Weighted clusters for the SU(3) Heisenberg model on a 1/2-depleted body-centred cubic lattice

SU(3) spins, each with three colours, sit on an infinite body-centred cubic lattice with 1/2 of its sites removed. Its 3D cell has four sites (A1 to A4), and A2(−1,0,0) is A2 shifted by (−1,0,0) cells. Each cell's eight bonds are equivalent, with J = 1: A1–A2, A1–A2(−1,0,0), A1–A4, A1–A4(−1,−1,−1), A2–A3, A2–A3(0,−1,0), A3–A4, A3–A4(0,0,−1).
H = Σ J Pᵢⱼ counts each bond once. Pᵢⱼ swaps two sites' colours. Bound the ground-state energy per site, e.

Bounds are rounded outwards (lower ones down, upper ones up), and a tiny safety margin can shift even round values. Unless stated otherwise, gaps and percentages come from the printed numbers.

Let p be the mean of ⟨P⟩ over the bonds. Then e = 2p. The contents of Young diagrams with at most three rows show 4p ≥ −2 on a four-arm star (A1, A2, A4, A2(−1,0,0), A4(−1,−1,−1)). Multiplying by 0.5 gives e ≥ −1.0000.

Any state bounds e from above. These repeat a unit along the given cell vectors, perhaps with commuting or disjoint gates on top, so that interval arithmetic can evaluate them on the infinite lattice.
optimized unit | repeated by | e ≤
four unentangled spins | (1,0,0) (0,1,0) (0,0,1) | 10⁻⁶
one 9-site and one 7-site cluster | (2,1,1) (1,1,−1) (0,1,1) | −0.4050
one 9-site and one 7-site cluster joined by five 3-site gates | (2,1,1) (1,1,−1) (0,1,1) | −0.5216

For Anderson's cluster bound, spread one cell's total coupling, 8 for p, over the matching terms in a cluster, to make an operator W. Averaged over its symmetry copies, ⟨W⟩ = 4e in the ground state, so e ≥ λ/4 for its lowest eigenvalue λ. The weights can be tuned, and other terms added with weights that cancel over equivalent places, since neither changes that average. These are five of 34 clusters tried with tuned weights, each the best trade-off of bound and simplicity in its size range, except IV, picked as a weaker contrast:
I, a square: A1, A2, A3, A4
II, a square with two of its eight neighbours: A1, A2, A3, A4, A1(1,0,0), A3(0,−1,0)
III, a square with four of its eight neighbours and one further site: A1, A2, A3, A4, A1(1,0,0), A3(0,−1,0), A4(0,−1,−1), A2(−1,0,0), A2(0,1,0)
IV, A1 with its four neighbours and four further sites: A1, A2, A4, A2(−1,0,0), A4(−1,−1,−1), A1(1,0,0), A1(−1,0,0), A1(1,1,1), A1(−1,−1,−1)
V, a square with six of its eight neighbours and one further site: A1, A2, A3, A4, A1(1,0,0), A3(0,−1,0), A4(0,−1,−1), A2(−1,0,0), A2(0,1,0), A4(0,0,−1), A4(−1,−1,−1)

The table has certified lower bounds on e, with the number of free weights in brackets. The gap is from a row's best bound to the best trial state's energy, relative to 1.1883, that state's depth below the infinite-temperature energy 2/3.
cluster | sites | bonds | equal weights | tuned weights | added pair terms | added three-site terms | gap | seconds
I | 4 | 4 | −1.0001 | none free | none free | none free | 40% | <0.1
II | 6 | 6 | −1.1872 | −1.0001 (2) | −1.0001 (4) | −1.0001 (8) | 40% | 0.2
III | 9 | 10 | −1.1369 | −0.9806 (4) | −0.9535 (11) | −0.9433 (30) | 35% | 2
IV | 9 | 8 | −1.3471 | −1.0001 (1) | −1.0001 (2) | −0.9968 (4) | 40% | 0.6
V | 11 | 12 | −0.9706 | −0.8920 (5) | −0.8642 (18) | not run | 29% | 10
On V, tuned weights close 18% of the gap from −0.9706 and added pair terms 6.2%.

Number the sites of V from 1 to 11. Each row's terms share its weight evenly.
for | terms | equal weight | mean in a ground state of that W | tuned weight
p | 1–2, 2–3 | 4/3 | −0.109 | 2.45
p | 1–4, 3–4 | 4/3 | −0.246 | 1.1
p | 1–8, 3–9 | 4/3 | −0.799 | 1.04
p | 1–11, 3–10 | 4/3 | −0.799 | 1.04
p | 2–5, 2–6 | 4/3 | −0.459 | 1.74
p | 5–7, 6–7 | 4/3 | −0.499 | 0.63
Equal weights let p be −0.799 on 1–11 but −0.109 on the equivalent 1–2. Tuning gives these two terms the weights 0.52 and 1.2, and both means become −0.446 in a mixture of the tuned W's lowest states. For the Young diagrams [6,3,2], [5,3,3], [4,4,3], [5,4,2], [7,3,1], W's lowest levels are −3.5681, −3.5649, −3.5520, −3.5262, −3.0866, and no other sector goes below the least of them. With these rounded weights, interval Cholesky factorization proves W ≥ −3.5682, so e ≥ −0.8921. The table's −0.8920 comes from a separate certificate, with the weights tuned to seven decimals.

That optimum still tells apart operators that the lattice makes equivalent. Added terms equalize the sets (a), (b) and (c) in turn, each the best of up to four tried, using eight of the 13 further free weights.
set | added terms | mean just before its turn | weight
(a) | P on 1–5, 3–6 | 0.103 | −0.112
(a) | P on 2–8, 2–9 | 0.216 | 0.245
(a) | P on 4–10, 4–11 | −0.180 | −0.133
(b) | P on 1–6, 3–5 | 0.069 | −0.112
(b) | P on 2–10, 2–11 | 0.219 | 0.245
(b) | P on 4–8, 4–9 | −0.409 | −0.133
(c) | P on 1–3 | 0.577 | 0.01
(c) | P on 2–4 | 0.620 | 0.052
(c) | P on 2–7 | 0.549 | −0.051
(c) | P on 5–6 | 0.537 | −0.025
(c) | P on 8–11, 9–10 | 0.583 | 0.014
The six earlier weights are now 2.651, 1.393, 0.727, 0.727, 1.991, 0.511. With this rounding, W ≥ −3.4603, so e ≥ −0.8651, a gain of 0.027. With unrounded weights, the three steps bring 30%, 68% and 2% of the gain. The table's −0.8642 comes from a separate certificate, with all 18 free weights tuned to seven decimals.

The best lower bound is the table's entry for V with added pair terms, whose certificate isn't printed. So −0.8642 ≤ e ≤ −0.5216, which is 0.5216 to 0.8642 below the unentangled state's 0. Diagonalizing 8 sites with periods (1,1,0) (1,0,1) (0,1,1) gives an uncertified −0.5000, which the upper bound rules out for the infinite lattice.